A ground-state bootstrap for a spin-½ chain with XXZ, ZXX, XZ, ZX and Z terms

Each site n ∈ ℤ has a spin ½, with Pauli matrices Xₙ, Yₙ, Zₙ, and

H = Σₙ [XₙXₙ₊₁Zₙ₊₂ + ZₙXₙ₊₁Xₙ₊₂ + 0.5 (XₙZₙ₊₁ + ZₙXₙ₊₁) + 1.5 Zₙ].

Without a trial state, bound ⟨Zₙ⟩ and the energy per site, e, in every translation-invariant ground state.

Bounds are rounded outwards (lower ones down, upper ones up). Widths and percentages come from the printed bounds.

A ground state is stationary and no local operator A can lower its energy, so ⟨[H, A]⟩ = 0 and ⟨A†[H, A]⟩ ≥ 0. Here

[H, Xₙ] = 2i(1.5Yₙ + 0.5Xₙ₋₁Yₙ + 0.5YₙXₙ₊₁ + Xₙ₋₂Xₙ₋₁Yₙ + YₙXₙ₊₁Xₙ₊₂),
[H, Yₙ] = 2i(−1.5Xₙ − 0.5Xₙ₋₁Xₙ + 0.5Zₙ₋₁Zₙ − 0.5XₙXₙ₊₁ + 0.5ZₙZₙ₊₁ − Xₙ₋₂Xₙ₋₁Xₙ + Zₙ₋₂Xₙ₋₁Zₙ + Xₙ₋₁ZₙZₙ₊₁ + Zₙ₋₁ZₙXₙ₊₁ − XₙXₙ₊₁Xₙ₊₂ + ZₙXₙ₊₁Zₙ₊₂),
[H, Zₙ] = 2i(−0.5Zₙ₋₁Yₙ − 0.5YₙZₙ₊₁ − Zₙ₋₂Xₙ₋₁Yₙ − Xₙ₋₁YₙZₙ₊₁ − Zₙ₋₁YₙXₙ₊₁ − YₙXₙ₊₁Zₙ₊₂).

A semidefinite program over locally translation-invariant density matrices on four spins gives only ⟨Zₙ⟩ ≥ −1. Each line adds one equation, or the real part of one inequality, rescaled and with its strings translated to the origin. It was picked for its gain and brevity, from up to 12 violated ones tried at that step. Its value at the previous optimum and the program's new bound follow. Any last steps that gained almost nothing are left out.
- A = Y₁Z₂: ⟨Z₁ − X₁Z₂ − X₁X₂Z₃ − Y₁Y₂Z₃ + Z₁Z₂Z₃ − 2X₁X₂X₃Z₄ − 2Y₁Y₂X₃Z₄ + 2Z₁X₂Z₃Z₄⟩ = 0 (was −2.00), and now ⟨Zₙ⟩ ≥ −0.827.
- A = X₁Y₂: ⟨X₁ + 3X₁X₂ − 3Y₁Y₂ − 2Z₁Z₂ + 2X₁X₃ − 2Z₁Z₃ + X₁X₂X₃ − X₁Y₂Y₃ − X₁Z₂Z₃ + 2X₁X₂X₃X₄ − 2X₁X₂Y₃Y₄ − 2X₁Z₂X₃Z₄⟩ = 0 (was −3.37), and now ⟨Zₙ⟩ ≥ −0.745.
- A = Y₁: ⟨3X₁ + 2X₁X₂ − 2Z₁Z₂ + 4X₁X₂X₃ − 2X₁Z₂Z₃ − 4Z₁X₂Z₃ − 2Z₁Z₂X₃⟩ = 0 (was 1.68), and now ⟨Zₙ⟩ ≥ −0.727.

Starting afresh from ⟨Zₙ⟩ ≤ 1:
- A = 2X₁X₂ − iX₁Y₂: ⟨8X₁ + 30Z₁ + 16X₁X₂ + 11X₁Z₂ + 9Z₁X₂ + 12Z₁Z₂ + 24X₁X₂Z₃ + 4X₁Z₂Z₃ + 20Z₁X₂X₃ + 8X₁X₂Z₃Z₄⟩ ≤ −12 (was 42.00), and now ⟨Zₙ⟩ ≤ 0.610.
- A = Y₁X₂: ⟨X₁ + 3X₁X₂ − 3Y₁Y₂ − 2Z₁Z₂ + 2X₁X₃ − 2Z₁Z₃ + X₁X₂X₃ − Y₁Y₂X₃ − Z₁Z₂X₃ + 2X₁X₂X₃X₄ − 2Y₁Y₂X₃X₄ − 2Z₁X₂Z₃X₄⟩ = 0 (was −2.01), and now ⟨Zₙ⟩ ≤ 0.549.
- A = X₁X₂ − Y₁Y₂: ⟨12Z₁ + 2X₁Z₂ + 2Z₁X₂ + X₁Z₃ + Z₁X₃ + 4X₁X₂Z₃ + 4Z₁X₂X₃ + 2X₁X₂Z₄ + 2Z₁X₃X₄⟩ ≤ 0 (was 1.44), and now ⟨Zₙ⟩ ≤ 0.507.
- A = Y₁Z₂: ⟨Z₁ − X₁Z₂ − X₁X₂Z₃ − Y₁Y₂Z₃ + Z₁Z₂Z₃ − 2X₁X₂X₃Z₄ − 2Y₁Y₂X₃Z₄ + 2Z₁X₂Z₃Z₄⟩ = 0 (was 0.58), and now ⟨Zₙ⟩ ≤ 0.497.

Starting afresh from e ≤ 2.393:
- A = X₁X₂ − iX₁Y₂: ⟨4X₁ + 12Z₁ + 8X₁X₂ + 5X₁Z₂ + 3Z₁X₂ + 6Z₁Z₂ + 12X₁X₂Z₃ + 2X₁Z₂Z₃ + 8Z₁X₂X₃ + 4X₁X₂Z₃Z₄⟩ ≤ −6 (was 32.33), and now e ≤ 0.336.
- A = Z₁X₂ − iZ₁Y₂: ⟨2X₁ + 6Z₁ + 4X₁X₂ + X₁Z₂ + 5Z₁X₂ + 4X₁X₂Z₃ + 12Z₁X₂X₃ + 2Z₁X₂Z₃ + 4Z₁X₂X₃Z₄⟩ ≤ −6 (was 0.64), and now e ≤ 0.108.
- A = 3X₂ − iX₁Y₂: ⟨30X₁ + 33Z₁ + 12X₁Z₂ + 10Z₁X₂ + 6X₁X₃ + 26X₁X₂Z₃ + 22Z₁X₂X₃ + 12X₁X₃X₄⟩ ≤ −6 (was 6.39), and now e ≤ 0.023.

The state may be averaged over complex conjugation and over the Pauli strings that commute with H, which settles many equations. With the remaining ones that fit the window (for single strings A within it), and the inequalities of all A on k adjacent spins, the bounds are as follows. Widths are those of e, relative to the estimate |e| ≈ 2.35611 from the trial state below.

spins | k | equations | ⟨Zₙ⟩ | e | width / |e| | time
3 | 1 | 1 | −0.955 to 0.712 | −2.629 to 0.001 | 112% | 0.04 s
4 | 2 | 5 | −0.724 to 0.348 | −2.393 to −0.376 | 86% | 0.1 s
5 | 3 | 22 | −0.709 to −0.592 | −2.36121 to −2.169 | 8.2% | 1 s
6 | 3 | 94 | −0.699 to −0.648 | −2.358 to −2.250 | 4.6% | 29 s

A matrix-product state of bond dimension 32 has ⟨Zₙ⟩ = −0.6976 and proves e ≤ −2.35611. On five spins:

conditions | ⟨Zₙ⟩
equations only | −0.709 to 0.709
equations, k = 1 | −0.709 to 0.420
equations, k = 2 | −0.709 to 0.207
equations, k = 3 | −0.709 to −0.592
e ≤ −2.35611 only | −0.732 to −0.649
equations, k = 3, e ≤ −2.35611 | −0.700 to −0.686

The interval from commutators, of width 0.117, is 1.4 times wider than the one from the trial energy, of width 0.083. On five spins positivity alone gives e ≥ −2.36240, and commutators raise that to −2.36121, closing about 19% of its gap to −2.35611. Without a trial state, the best bounds are −0.699 ≤ ⟨Zₙ⟩ ≤ −0.648 and −2.358 ≤ e ≤ −2.250. They come from the first table's row for six spins. The programs' certificates are not printed.